Sobolev-type inequalities for a sextic potential in three dimensions

(a) A particle in three dimensions has H = −∇² + V with V = r⁶/2 + r⁴/2 + 4r² (ħ²/2m = 1). E₀ is its lowest energy. Bound E₀ from below by integrals over the classically allowed region.
(b) As in (a), with V = r⁶/2 + 4r⁴ + 4r².

Bounds are rounded outwards (lower ones down, upper ones up), and integrals are rounded up. Gaps and percentages come from the rounded numbers as printed.

(a) The ground state has no node, so work among radial states. Here ∇²ψ = ψ″ + 2ψ′/r, with weight r².

On the line, a well −v binds with energy at most κ², where κ^(2p − 1) = Cₚ∫vᵖ, C₁ = 1/2, C₂ = 3/16 and C₃ = 5/36 (Keller's sharp form of Sobolev's inequality). In the variable ln r, H ≥ μ says that the well r²(μ − V) binds with κ ≤ 1/2. V increases, so for μ = V(R) it is enough that Cₚ∫r^(2p − 1)(μ − V)ᵖ dr over (0, R) is at most (1/2)^(2p − 1).

With r = Rs, μ − V = a(1 − s⁶) + b(1 − s⁴) + k(1 − s²), where a = R⁶/2, b = R⁴/2 and k = 4R². Let Iₚ = ∫r^(2p − 1)(μ − V)ᵖ over (0, R).

I₁ = R²(3a/8 + b/3 + k/4) = 3R⁸/16 + R⁶/6 + R⁴. At R = 0.93, with each term rounded up, that is at most 0.105 + 0.1079 + 0.7481 = 0.961, within the allowed 1, so E₀ ≥ (1/2)·0.93⁶ + (1/2)·0.93⁴ + 4·0.93² > 4.15.

I₂ = R⁴(9a²/80 + 27ab/140 + 2ak/15 + b²/12 + 7bk/60 + k²/24) = 9R¹⁶/320 + 27R¹⁴/560 + 23R¹²/80 + 7R¹⁰/30 + 2R⁸/3. At R = 0.93, with each term rounded up, that is at most 0.0089 + 0.0175 + 0.1204 + 0.113 + 0.3731 = 0.6329, within the allowed 2/3, so E₀ ≥ (1/2)·0.93⁶ + (1/2)·0.93⁴ + 4·0.93² > 4.15.

I₃ = R⁶(a³/24 + 139a²b/1320 + 59a²k/840 + 5ab²/56 + 101abk/840 + 23ak²/560 + 8b³/315 + 29b²k/560 + bk²/28 + k³/120) = R²⁴/192 + 139R²²/10560 + 547R²⁰/6720 + 311R¹⁸/2520 + 213R¹⁶/560 + 2R¹⁴/7 + 8R¹²/15. At R = 0.85, with each term rounded up, that is at most 0.0002 + 0.0004 + 0.0032 + 0.0067 + 0.0283 + 0.0294 + 0.0759 = 0.1441, within the allowed 9/40, so E₀ ≥ (1/2)·0.85⁶ + (1/2)·0.85⁴ + 4·0.85² > 3.33.

Upper bound. The mean energy of any trial state is at least E₀. The state ψ = e^(−ar²/2) has ⟨rⁿ⁺²⟩/⟨rⁿ⟩ = (n + 3)/(2a), and kinetic energy 3a/2. So ⟨H⟩ = 3a/2 + 105/(16a³) + 15/(8a²) + 6/a, which has a minimum near a = 2.62, and a = 5/2 gives E₀ ≤ 15/4 + 21/50 + 3/10 + 12/5 = 687/100 = 6.87.

So 4.15 ≤ E₀ ≤ 6.87, a gap of 40% of the zero-point energy. Numerically (uncertified) E₀ ≈ 6.824. On the same scale the lower bounds 4.15, 4.15 and 3.33 miss it by 39%, 39% and 51%, and the upper by 0.67%.

(b) With r = Rs, μ − V = a(1 − s⁶) + b(1 − s⁴) + k(1 − s²), where a = R⁶/2, b = 4R⁴ and k = 4R².

I₁ = R²(3a/8 + b/3 + k/4) = 3R⁸/16 + 4R⁶/3 + R⁴. At R = 0.83, with each term rounded up, that is at most 0.0423 + 0.436 + 0.4746 = 0.9529, within the allowed 1, so E₀ ≥ (1/2)·0.83⁶ + 4·0.83⁴ + 4·0.83² > 4.817.

I₂ = R⁴(9a²/80 + 27ab/140 + 2ak/15 + b²/12 + 7bk/60 + k²/24) = 9R¹⁶/320 + 27R¹⁴/70 + 8R¹²/5 + 28R¹⁰/15 + 2R⁸/3. At R = 0.83, with each term rounded up, that is at most 0.0015 + 0.0285 + 0.1711 + 0.2897 + 0.1502 = 0.641, within the allowed 2/3, so E₀ ≥ (1/2)·0.83⁶ + 4·0.83⁴ + 4·0.83² > 4.817.

I₃ = R⁶(a³/24 + 139a²b/1320 + 59a²k/840 + 5ab²/56 + 101abk/840 + 23ak²/560 + 8b³/315 + 29b²k/560 + bk²/28 + k³/120) = R²⁴/192 + 139R²²/1320 + 659R²⁰/840 + 163R¹⁸/63 + 51R¹⁶/14 + 16R¹⁴/7 + 8R¹²/15. At R = 0.75, with each term rounded up, that is at most 0.0001 + 0.0002 + 0.0025 + 0.0146 + 0.0366 + 0.0408 + 0.0169 = 0.1117, within the allowed 9/40, so E₀ ≥ (1/2)·0.75⁶ + 4·0.75⁴ + 4·0.75² = 29529/8192 > 3.604.

Upper bound. The state ψ = e^(−ar²/2) has ⟨rⁿ⁺²⟩/⟨rⁿ⟩ = (n + 3)/(2a), and kinetic energy 3a/2. So ⟨H⟩ = 3a/2 + 105/(16a³) + 15/a² + 6/a, which has a minimum near a = 3.34, and a = 7/2 gives E₀ ≤ 21/4 + 15/98 + 60/49 + 12/7 = 1635/196 < 8.342.

So 4.817 ≤ E₀ ≤ 8.342, a gap of 43% of the zero-point energy. Numerically (uncertified) E₀ ≈ 8.2745. On the same scale the lower bounds 4.817, 4.817 and 3.604 miss it by 42%, 42% and 56%, and the upper by 0.82%.